Temple and Schur bounds for Fe₄Ni as a four-armed star

Site 1 is Ni²⁺ (s = 1); sites 2, 3, 4, 5 are Fe³⁺ (s = 5/2). H = Σ J Sᵢ·Sⱼ over 4 bonds (model values, cm⁻¹):
J = 12 on 1–3
J = 10 on 1–2, 1–4
J = 9 on 1–5
Bound E(S), the lowest energy of total spin S, and find the ground state's spin.

Bounds are rounded outwards (lower ones down, upper ones up), and the squared elements w and the terms of Schur's sum are rounded up. Errors and differences come from the printed numbers.

With S(…) summing spins, H is H₀ = 10 S₁·S(2,3,4,5) plus V = 2 S₁·S₃ − S₁·S₅. If S(2,5), S(2,4,5) and S(2,3,4,5) have spins a, b and c, H₀ has Kambe's levels ε = −5 c(c+1) + 5 S(S+1) − 10. Piece by piece,
  2 S₁·S₃ ≥ −2×1×(5/2 + 1) = −7
  −S₁·S₅ ≥ −1×(5/2) = −2.5
So V ≥ −7 − 2.5 = −9.5.

By Weyl, a sector's nth level is at least its nth ε − 9.5; ρ is this bound for n = 2. Its first Kambe state has ⟨H⟩ = η ≥ E, where each bond of V adds J × projection factors × the dot product of the groups it joins. V's squared elements w to other states follow from 6j symbols, and only nonzero ones are listed. Temple gives E ≥ η − Σw/(ρ − η) if η < ρ. The Schur complement gives E ≥ L if L < ρ and Σ w/(ε − 9.5 − L) ≤ η − L.

S = 9, 10 multiplets: (a, b, c) = (5, 15/2, 10) at ε = −110, (4, 13/2, 9) at −10, (5, 13/2, 9) at −10, (5, 15/2, 9) at −10, …
  η = −110 + 2×(1/4)×(−11) − 1×(1/4)×(−11) = −112.75, and ρ = −19.5.
  To (4, 13/2, 9) at −10: w < 1.244
  To (5, 13/2, 9) at −10: w < 0.4145
  To (5, 15/2, 9) at −10: w = (3×2 + 1)²×63/304 < 10.16
  Temple: E ≥ −112.75 − 11.8185/93.25 ≥ −112.877.
  Schur: L = −112.877 works, as 1.244/93.377 + 0.4145/93.377 + 10.16/93.377 ≤ 0.0134 + 0.0045 + 0.1089 = 0.1268 ≤ 0.127.

S = 8, 19 multiplets: (a, b, c) = (4, 13/2, 9) at ε = −100, (5, 13/2, 9) at −100, (5, 15/2, 9) at −100, (3, 11/2, 8) at −10, …
  η = −100 + 2×(5/18)×(−10) − 1×(2/9)×(−10) = −310/3, between −103.3334 and −103.3333. The lowest ε is degenerate, so Weyl's E ≥ −109.5 stands.

Diagonalization certifies −112.865162 ≤ E(9) ≤ −112.865161. Errors from that upper end, relative to η − E ≈ −112.75 + 112.865161 = 0.115161, with Schur and Ritz keeping the lowest Kambe states exactly:
  Weyl: ≥ −119.5 (5761%)
  Temple: ≥ −112.877 (10%)
  1 state: ≥ −112.877 (10%), ≤ −112.75 (100%)
  4 states: ≥ −112.865170 (<0.01%), ≤ −112.86502 (0.12%)

For other spins Weyl gives E(7) ≥ −99.5 from (3, 11/2, 8), E(6) ≥ −89.5 from (2, 9/2, 7), E(5) ≥ −79.5 from (1, 7/2, 6), and no less for the rest. So S = 9 is lowest, by between −109.5 + 112.865161 = 3.365161 and −103.3333 + 112.865162 = 9.531862 cm⁻¹.